A ground-state mean from energy bounds: a compass model in a field on a star with four arms

Each site has a spin ½ with Pauli matrices X, Y, Z, and a string is a product of these. Enclose ⟨O⟩ in any ground state, for
  (a) H = −X₁X₂ − X₁X₃ − Y₁Y₄ − Z₁Z₅ − 2X₁ − X₂ − X₃ − X₄ − X₅
    O = X₁ + X₂ + X₃ + X₄ + X₅
  (b) H = −2X₁X₂ − 2X₁X₃ − 2Z₁Z₄ − 2Y₁Y₅ − 2Y₁ − Y₂ − Y₃ − Y₄ − Y₅
    O = Y₁ + Y₂ + Y₃ + Y₄ + Y₅

Bounds are rounded outwards (lower ones down, upper ones up). Percentages come from the rounded numbers as printed.

(a) For an upper bound, start from the state with X₁ = X₂ = X₃ = X₄ = X₅ = 1. With c = cos θ and s = sin θ, U = exp(iθG/2) has U†PU = cP + i·sPG if P anticommutes with G. Apply U in turn for
  G = Y₁Z₄, c₁ = 40/41, s₁ = −9/41
  G = Z₁Y₅, c₂ = 40/41, s₂ = 9/41
Only products of the fixed strings have nonzero means in the starting state, so ⟨X₁X₂⟩ = ⟨X₁X₃⟩ = ⟨X₁⟩ = c₁c₂ = 1600/1681, ⟨Y₁Y₄⟩ = −s₁c₂ = 360/1681, ⟨Z₁Z₅⟩ = s₂ = 9/41, ⟨X₂⟩ = ⟨X₃⟩ = 1, ⟨X₄⟩ = c₁ = 40/41, ⟨X₅⟩ = c₂ = 40/41. This gives ⟨H⟩ = −1600/1681 − 1600/1681 − 360/1681 − 9/41 − 2·(1600/1681) − 1 − 1 − 40/41 − 40/41 ≤ −8.1921.

If K = H + λO has ⟨K⟩ ≥ L in every state, then in a ground state λ⟨O⟩ is at least L minus the trial energy.

For λ = 1/2, K = −X₁X₂ − X₁X₃ − Y₁Y₄ − Z₁Z₅ − (3/2)X₁ − (1/2)X₂ − (1/2)X₃ − (1/2)X₄ − (1/2)X₅. On any set of mutually anticommuting strings P, Σ⟨P⟩² ≤ 1, because the operator Σ⟨P⟩P has the mean Σ⟨P⟩² and squares to that same number. These inequalities can be added with weights. The weighted sets
  1 × {X₂}
  1 × {X₃}
  1 × {Y₁Y₄, X₄}
  2 × {X₁X₂, Y₁Y₄, Z₁Z₅}
  2 × {X₁X₃, Y₁Y₄, Z₁Z₅}
  3 × {Y₁Y₄, Z₁Z₅, X₁}
  1 × {Z₁Z₅, X₅}
add up to 2⟨X₁X₂⟩² + 2⟨X₁X₃⟩² + 8⟨Y₁Y₄⟩² + 8⟨Z₁Z₅⟩² + 3⟨X₁⟩² + ⟨X₂⟩² + ⟨X₃⟩² + ⟨X₄⟩² + ⟨X₅⟩² ≤ 11. By Cauchy–Schwarz, with each squared coupling divided by its coefficient in that sum,
  ⟨K⟩² ≤ 11·(1/2 + 1/2 + 1/8 + 1/8 + (9/4)/3 + (1/4)/1 + (1/4)/1 + (1/4)/1 + (1/4)/1) = 33,
so ⟨O⟩ ≥ (−√33 + 8.1921)/(1/2) ≥ 4.895.

For λ = −1/2, K = −X₁X₂ − X₁X₃ − Y₁Y₄ − Z₁Z₅ − (5/2)X₁ − (3/2)X₂ − (3/2)X₃ − (3/2)X₄ − (3/2)X₅. The weighted sets
  3 × {X₂}
  3 × {X₃}
  3 × {Y₁Y₄, X₄}
  2 × {X₁X₂, Y₁Y₄, Z₁Z₅}
  2 × {X₁X₃, Y₁Y₄, Z₁Z₅}
  5 × {Y₁Y₄, Z₁Z₅, X₁}
  3 × {Z₁Z₅, X₅}
add up to 2⟨X₁X₂⟩² + 2⟨X₁X₃⟩² + 12⟨Y₁Y₄⟩² + 12⟨Z₁Z₅⟩² + 5⟨X₁⟩² + 3⟨X₂⟩² + 3⟨X₃⟩² + 3⟨X₄⟩² + 3⟨X₅⟩² ≤ 21. By Cauchy–Schwarz,
  ⟨K⟩² ≤ 21·(1/2 + 1/2 + 1/12 + 1/12 + (25/4)/5 + (9/4)/3 + (9/4)/3 + (9/4)/3 + (9/4)/3) = 455/4,
so ⟨O⟩ ≤ (√(455/4) − 8.1921)/(1/2) ≤ 4.947.

Hence 4.895 ≤ ⟨O⟩ ≤ 4.947, which is 0.52% of [−5, 5]. Numerically (uncertified) ⟨O⟩ ≈ 4.925.

(b) For an upper bound, start from the state with Y₁ = Y₂ = Y₃ = Y₄ = Y₅ = 1. Apply U in turn for
  G = X₁Z₃, c₁ = 12/13, s₁ = 5/13
  G = X₁Z₂, c₂ = 12/13, s₂ = 5/13
  G = Z₁X₄, c₃ = 24/25, s₃ = −7/25
Then ⟨X₁X₂⟩ = s₂c₃ = 24/65, ⟨X₁X₃⟩ = s₁c₃ = 24/65, ⟨Z₁Z₄⟩ = −s₃ = 7/25, ⟨Y₁Y₅⟩ = ⟨Y₁⟩ = c₁c₂c₃ = 3456/4225, ⟨Y₂⟩ = c₂ = 12/13, ⟨Y₃⟩ = c₁ = 12/13, ⟨Y₄⟩ = c₃ = 24/25, ⟨Y₅⟩ = 1. This gives ⟨H⟩ = −2·(24/65) − 2·(24/65) − 2·(7/25) − 2·(3456/4225) − 2·(3456/4225) − 12/13 − 12/13 − 24/25 − 1 ≤ −9.1150.

For λ = 1, K = −2X₁X₂ − 2X₁X₃ − 2Z₁Z₄ − 2Y₁Y₅ − Y₁. The weighted sets
  2 × {X₁X₂, Z₁Z₄, Y₁}
  1 × {X₁X₂, Z₁Z₄, Y₁Y₅}
  3 × {X₁X₃, Z₁Z₄, Y₁Y₅}
add up to 3⟨X₁X₂⟩² + 3⟨X₁X₃⟩² + 6⟨Z₁Z₄⟩² + 4⟨Y₁Y₅⟩² + 2⟨Y₁⟩² ≤ 6. By Cauchy–Schwarz,
  ⟨K⟩² ≤ 6·(4/3 + 4/3 + 4/6 + 4/4 + 1/2) = 29,
so ⟨O⟩ ≥ (−√29 + 9.115) ≥ 3.729.

For λ = −4, K = −2X₁X₂ − 2X₁X₃ − 2Z₁Z₄ − 2Y₁Y₅ − 6Y₁ − 5Y₂ − 5Y₃ − 5Y₄ − 5Y₅. The weighted sets
  5 × {X₁X₂, Y₂}
  5 × {X₁X₃, Y₃}
  4 × {X₁X₂, Z₁Z₄, Y₁}
  2 × {X₁X₃, Z₁Z₄, Y₁}
  5 × {Z₁Z₄, Y₄}
  5 × {Y₅}
  2 × {X₁X₃, Z₁Z₄, Y₁Y₅}
add up to 9⟨X₁X₂⟩² + 9⟨X₁X₃⟩² + 13⟨Z₁Z₄⟩² + 2⟨Y₁Y₅⟩² + 6⟨Y₁⟩² + 5⟨Y₂⟩² + 5⟨Y₃⟩² + 5⟨Y₄⟩² + 5⟨Y₅⟩² ≤ 28. By Cauchy–Schwarz,
  ⟨K⟩² ≤ 28·(4/9 + 4/9 + 4/13 + 4/2 + 36/6 + 25/5 + 25/5 + 25/5 + 25/5) = 95648/117,
so ⟨O⟩ ≤ (√(95648/117) − 9.115)/4 ≤ 4.870.

Hence 3.729 ≤ ⟨O⟩ ≤ 4.870, which is 11% of [−5, 5]. Numerically ⟨O⟩ ≈ 4.481.